Testing seven moments of two qubits

X, Y, Z are Pauli matrices. Does any state have these means?
  (a) ⟨X₁⟩ = 0.8, ⟨X₂⟩ = −0.1, ⟨X₁X₂⟩ = 0, ⟨X₁Z₂⟩ = −1, ⟨Y₁Y₂⟩ = 0.7, ⟨Z₁X₂⟩ = −0.6, ⟨Z₁Z₂⟩ = 0
  (b) ⟨X₁⟩ = −0.2, ⟨X₂⟩ = 0, ⟨X₁X₂⟩ = −0.6, ⟨X₁Z₂⟩ = −0.8, ⟨Y₁Y₂⟩ = 1, ⟨Z₁X₂⟩ = −0.8, ⟨Z₁Z₂⟩ = 0.6
  (c) ⟨X₁⟩ = 0.8, ⟨X₂⟩ = 0.1, ⟨X₁X₂⟩ = 0.2, ⟨X₁Z₂⟩ = −1, ⟨Y₁Y₂⟩ = −0.6, ⟨Z₁X₂⟩ = 0.6, ⟨Z₁Z₂⟩ = −0.1
  (d) ⟨X₁⟩ = 0, ⟨X₂⟩ = 0, ⟨X₁X₂⟩ = −0.6, ⟨X₁Z₂⟩ = −0.8, ⟨Y₁Y₂⟩ = −1, ⟨Z₁X₂⟩ = 0.8, ⟨Z₁Z₂⟩ = −0.6

(a) For A = x₁ + x₂·X₁ + x₃·X₁X₂ + x₄·Z₁X₂ + x₅·Y₁Y₂ with real x, every state has ⟨A†A⟩ = xᵀMx ≥ 0. Here Mᵢⱼ is the real part of ⟨Oᵢ†Oⱼ⟩, for the operators O in A:
  M₁₁ = 1; M₁₂ = ⟨X₁⟩; M₁₃ = ⟨X₁X₂⟩; M₁₄ = ⟨Z₁X₂⟩; M₁₅ = ⟨Y₁Y₂⟩
  M₂₂ = 1; M₂₃ = ⟨X₂⟩; M₂₄ = 0; M₂₅ = 0
  M₃₃ = 1; M₃₄ = 0; M₃₅ = −⟨Z₁Z₂⟩
  M₄₄ = 1; M₄₅ = ⟨X₁Z₂⟩
  M₅₅ = 1
With the given numbers, M = [[1, 0.8, 0, −0.6, 0.7], [0.8, 1, −0.1, 0, 0], [0, −0.1, 1, 0, 0], [−0.6, 0, 0, 1, −1], [0.7, 0, 0, −1, 1]]. No principal 2 × 2 minor is negative. Completing squares,
  10xᵀMx = (1/10)(−x₂ + 10x₃)² + (1/990)(80x₁ + 99x₂)² + (2/5)(−3x₁ + 5x₄ − 5x₅)² − (1/15840)(32x₁ − 495x₅)² + (495/32)x₅².

The squared forms are independent, so a negative coefficient makes xᵀMx negative for some x, and no state has these means. For example, A = 2 − 2X₁ − Z₁X₂ − 2Y₁Y₂ demands 13 − 8⟨X₁⟩ − 4⟨Z₁X₂⟩ − 8⟨Y₁Y₂⟩ + 4⟨X₁Z₂⟩ ≥ 0, but 13 − 8·0.8 − 4·(−0.6) − 8·0.7 + 4·(−1) = −0.6.

(b) With the given numbers, M = [[1, −0.2, −0.6, −0.8, 1], [−0.2, 1, 0, 0, 0], [−0.6, 0, 1, 0, −0.6], [−0.8, 0, 0, 1, −0.8], [1, 0, −0.6, −0.8, 1]]. Completing squares,
  5xᵀMx = (1/5)(−x₁ + 5x₂)² + (1/5)(−3x₁ + 5x₃ − 3x₅)² + (1/5)(4x₁ − 5x₄ + 4x₅)² − (1/5)x₁².

No state has these means: A = 4 + X₁ + X₁X₂ + Z₁X₂ − 2Y₁Y₂ demands 23 + 8⟨X₁⟩ + 8⟨X₁X₂⟩ + 8⟨Z₁X₂⟩ − 16⟨Y₁Y₂⟩ + 2⟨X₂⟩ + 4⟨Z₁Z₂⟩ − 4⟨X₁Z₂⟩ ≥ 0, but 23 + 8·(−0.2) + 8·(−0.6) + 8·(−0.8) − 16 + 4·0.6 − 4·(−0.8) = −0.2.

(c) With the given numbers, M = [[1, 0.8, 0.2, 0.6, −0.6], [0.8, 1, 0.1, 0, 0], [0.2, 0.1, 1, 0, 0.1], [0.6, 0, 0, 1, −1], [−0.6, 0, 0.1, −1, 1]]. Completing squares,
  10xᵀMx = (2/5)(3x₁ + 5x₄ − 5x₅)² + (1/10)(8x₁ + 10x₂ + x₃)² + (1/990)(12x₁ + 99x₃ + 10x₅)² − (2/495)(6x₁ + 5x₅)².

No state has these means: A = 3 − 2X₁ − X₁X₂ + Z₁X₂ + 3Y₁Y₂ demands 24 − 12⟨X₁⟩ − 6⟨X₁X₂⟩ + 6⟨Z₁X₂⟩ + 18⟨Y₁Y₂⟩ + 4⟨X₂⟩ + 6⟨Z₁Z₂⟩ + 6⟨X₁Z₂⟩ ≥ 0, but 24 − 12·0.8 − 6·0.2 + 6·0.6 + 18·(−0.6) + 4·0.1 + 6·(−0.1) + 6·(−1) = −0.2.

(d) With the given numbers, M = [[1, 0, −0.6, 0.8, −1], [0, 1, 0, 0, 0], [−0.6, 0, 1, 0, 0.6], [0.8, 0, 0, 1, −0.8], [−1, 0, 0.6, −0.8, 1]]. Completing squares,
  5xᵀMx = 5x₂² + (1/5)(−3x₁ + 5x₃ + 3x₅)² + (1/5)(4x₁ + 5x₄ − 4x₅)².

No square has a negative coefficient, which proves nothing by itself. But the means are those of |↑↑⟩ + 2|↑↓⟩ − 2|↓↑⟩ + |↓↓⟩ (with Z = 1 on ↑), of squared norm 10.